A strict-correlation bound on the ground state of five electrons hopping on 6 sites of a honeycomb lattice

A finite lattice model has five spin-½ electrons, at most two per site. Along two unit vectors at 60°, the sites are A (0,0), B (2,0), C (3,0), D (0,1), E (1,1), F (1,2):

  A   B C
   D E
      F

The gate-screened pair energy 100(1/r − 1/√(r² + 36)) is rounded to w = 84, 42, 34, 23, 18 at squared distances r² = 1, 3, 4, 7, 9. A pair on one site has w = 130. A trap 17r² around E gives the rounded site energies v = A 51, B 17, C 51, D 17, E 0, F 17. With n_i counting the particles on site i, the Hamiltonian is Ĥ = T + Σ v_i n_i + W, where W is the total repulsion and T hops with amplitude −t = −30 along the bonds AD, BC, BE, DE, EF. E₀ is its lowest eigenvalue.

Bounds are rounded outwards (lower ones down, upper ones up). Gaps come from the printed numbers.

The pair energies are
    A   B   C   D   E   F
A 130  34  18  84  42  23
B     130  84  42  84  42
C         130  23  42  34
D             130  84  42
E                 130  84
F                     130

Upper bounds. Without hopping, the best configuration (list of occupied sites) is ABCDF, with repulsion 34 + 18 + 84 + 23 + 84 + 42 + 42 + 23 + 34 + 42 = 426 and site energy 153, so E₀ ≤ 579. A trial vector from diagonalizing 300 states of least |S_z| gives E₀ ≤ 462.08, with ⟨n⟩ = A 0.95, B 0.82, C 0.98, D 0.91, E 0.37, F 0.97. Gaps are relative to the 116.92 that hopping gains.

Lower bounds. For any potential u, Ĥ = (T + Σ (v_i + u_i) n_i) + (W − Σ u_i n_i). The first part describes free fermions, and is at least the sum of its lowest filled levels, which are rounded down here. The second is classical, and is at least its minimum over the 126 configurations.
1. Take u = 0. The filled levels sum to −2·46.95 − 2·0.49 + 9.41 = −85.47. The classical minimum is 426, at ABCDF. So E₀ ≥ 340.53 (gap 104%).
2. Take u = −v, which leaves bare hopping. The filled levels sum to −2·57.96 − 2·30.00 − 15.53 = −191.45. The classical minimum is 426 + 153 = 579, at ABCDF. So E₀ ≥ 387.55 (gap 64%).
3. Take the mean field of the trial occupations, Σ_{j≠i} w_ij ⟨n_j⟩ + 65⟨n_i⟩, rounded and shifted: u = (3, 59, 0, 49, 113, 3). The filled levels sum to 2·6.41 + 2·26.75 + 30.44 = 96.76. The classical minimum is 476 − 168 = 308, at ACDEF. So E₀ ≥ 404.76 (gap 49%).
4. Maximize over u, which is Kohn–Sham theory with the strictly correlated functional, and round: u = (0, 56, 2, 45, 106, 28). The filled levels sum to 2·13.98 + 2·28.96 + 37.83 = 123.71. The classical minimum is 426 − 131 = 295, at ABCDF (tied with ABCEF and ACDEF). So E₀ ≥ 418.71 (gap 37%).

Before u is rounded, mixtures of the free ground states and of the classical minima share one density, A 1.00, B 0.72, C 1.00, D 0.88, E 0.41, F 1.00 (uncertified; rounding makes them total 5.01). The determinant of the filled levels is itself a trial state, with energy at most 477.4. The gap of 43.37 has two sources: the trial vector lies 11.65 above step 4's sum of levels and 31.72 above its classical minimum. Eight of the vector's likeliest configurations are
configuration | repulsion W | Σu | W − Σu above its minimum | probability
ABCDF | 426 | 131 | 0 | 0.284
BCDDF | 504 | 176 | 33 | 0.079
ACDEF | 476 | 181 | 0 | 0.074
ACCDF | 429 | 77 | 57 | 0.066
ABBDF | 515 | 185 | 35 | 0.063
AABCF | 440 | 86 | 59 | 0.056
ABCEF | 487 | 192 | 0 | 0.050
ABCDE | 537 | 209 | 33 | 0.025

Changing the hopping, with u optimized anew and each gap relative to that hopping's gain:
t | E₀ ≥, with u = 0 | E₀ ≥, best u | E₀ ≤ | gap
2 | 475.3 | 570.64 | 578.05 | 780%
5 | 467.9 | 556.87 | 573.24 | 284%
15 | 424.1 | 504.49 | 537.92 | 81%
30 | 340.5 | 418.71 | 462.08 | 37%
50 | 219.5 | 300.80 | 347.48 | 20%
200 | −729.1 | −631.83 | −588.13 | 3.7%